A particle in a wavy disc with the harmonics 4, 5 and 6

A hard wall follows (0.8ρ cos t, ρ sin t), with ρ = 1 − 0.05 cos 4t + 0.05 cos 5t + 0.02 cos 6t. Bound the lowest eigenvalue λ of the continuum −∇² inside.

Bounds, including those on the sums u and v, are rounded outwards (lower ones down, upper ones up). Percentages come from the printed bounds.

The area is 0.80216π, so Faber–Krahn gives λ ≥ 7.209. In polar coordinates, these two sums solve −∇²ψ = k²ψ exactly, for k = 2.71 and 2.8:

u = J₀(2.71r) + 0.01 J₁(2.71r) cos θ − 0.38 J₂(2.71r) cos 2θ + 0.17 J₃(2.71r) cos 3θ − 0.66 J₄(2.71r) cos 4θ + 3.5 J₅(2.71r) cos 5θ + 6.5 J₆(2.71r) cos 6θ
v = J₀(2.8r) + 0.03 J₁(2.8r) cos θ − 0.33 J₂(2.8r) cos 2θ + 0.15 J₃(2.8r) cos 3θ − 0.54 J₄(2.8r) cos 4θ + 3 J₅(2.8r) cos 5θ + 5 J₆(2.8r) cos 6θ

Along the part of the wall that symmetry doesn't repeat, with each term rounded to three decimals and left out if that gives zero:

t | r, θ | u on the wall | v on the wall
0° | 0.816, 0.0° | 0.104 + 0.006 − 0.151 + 0.028 − 0.032 + 0.039 + 0.014 = 0.008 | 0.064 + 0.016 − 0.136 + 0.027 − 0.029 + 0.039 + 0.013 = −0.006
15° | 0.805, 18.5° | 0.120 + 0.005 − 0.119 + 0.015 − 0.008 − 0.002 − 0.005 = 0.006 | 0.080 + 0.016 − 0.107 + 0.015 − 0.008 − 0.002 − 0.004 = −0.010
30° | 0.822, 35.8° | 0.096 + 0.004 − 0.048 − 0.009 + 0.026 − 0.040 − 0.012 = 0.017 | 0.055 + 0.013 − 0.043 − 0.008 + 0.024 − 0.040 − 0.011 = −0.010
45° | 0.919, 51.3° | −0.043 + 0.003 + 0.037 − 0.033 + 0.043 − 0.015 + 0.017 = 0.009 | −0.084 + 0.009 + 0.033 − 0.031 + 0.040 − 0.015 + 0.015 = −0.033
60° | 1.021, 65.2° | −0.171 + 0.002 + 0.117 − 0.044 + 0.011 + 0.088 + 0.041 = 0.044 | −0.208 + 0.005 + 0.103 − 0.041 + 0.010 + 0.087 + 0.038 = −0.006
75° | 1.011, 77.9° | −0.160 + 0.001 + 0.164 − 0.026 − 0.044 + 0.089 − 0.014 = 0.010 | −0.197 + 0.003 + 0.144 − 0.025 − 0.040 + 0.088 − 0.012 = −0.039
90° | 0.930, 90.0° | −0.058 + 0.171 − 0.050 − 0.029 = 0.034 | −0.099 + 0.152 − 0.046 − 0.026 = −0.019
105° | 0.915, 102.1° | −0.039 − 0.001 + 0.154 + 0.021 − 0.032 − 0.057 − 0.008 = 0.038 | −0.079 − 0.003 + 0.137 + 0.020 − 0.029 − 0.057 − 0.007 = −0.018
120° | 0.973, 114.8° | −0.114 − 0.002 + 0.114 + 0.040 + 0.009 − 0.072 + 0.031 = 0.006 | −0.153 − 0.005 + 0.101 + 0.037 + 0.008 − 0.071 + 0.029 = −0.054
135° | 0.983, 128.7° | −0.126 − 0.003 + 0.039 + 0.038 + 0.054 + 0.021 + 0.024 = 0.047 | −0.165 − 0.008 + 0.034 + 0.036 + 0.049 + 0.021 + 0.022 = −0.011
150° | 0.896, 144.2° | −0.012 − 0.004 − 0.052 + 0.010 + 0.035 + 0.060 − 0.019 = 0.018 | −0.052 − 0.012 − 0.046 + 0.010 + 0.032 + 0.059 − 0.018 = −0.027
165° | 0.784, 161.5° | 0.153 − 0.005 − 0.115 − 0.014 − 0.008 + 0.001 − 0.004 = 0.008 | 0.113 − 0.016 − 0.104 − 0.014 − 0.007 + 0.001 − 0.004 = −0.031
180° | 0.736, 180.0° | 0.227 − 0.006 − 0.134 − 0.022 − 0.022 − 0.024 + 0.008 = 0.027 | 0.189 − 0.017 − 0.121 − 0.021 − 0.020 − 0.024 + 0.007 = −0.007

A fine grid with a bound on the second derivative proves u ≥ 0.0028 and v ≤ −0.0053 on the whole wall. As v(0) = 1, a nodal domain of v lies inside, so λ ≤ 2.8² = 7.84. If u were negative somewhere inside, that nodal domain would have the level 2.71², and so by Faber–Krahn an area of at least 0.7874π. For r ≤ 0.15, |Jₘ(x)| ≤ (x/2)ᵐ/m! gives u ≥ J₀(0.4065) − 0.011 > 0. The remaining area 0.77966π is too small. So u is positive, and by Barta λ ≥ 2.71² = 7.3441. Linear programs for the coefficients, which must leave a margin for the gaps in the grid, give:

highest order | lower | upper | gap/upper | time
0 | 5.4 | 10.7 | 50% | 0.2 s
1 | 5.58 | 9.72 | 43% | 0.4 s
2 | 6.52 | 8.50 | 23% | 0.3 s
4 | 6.76 | 8.23 | 18% | 0.4 s
7 | 7.41 | 7.75 | 4.4% | 0.5 s
11 | 7.52 | 7.64 | 1.6% | 0.8 s
17 | 7.566 | 7.597 | 0.41% | 1.3 s

The best lower bound, 7.566, beats Faber–Krahn by 5.0%.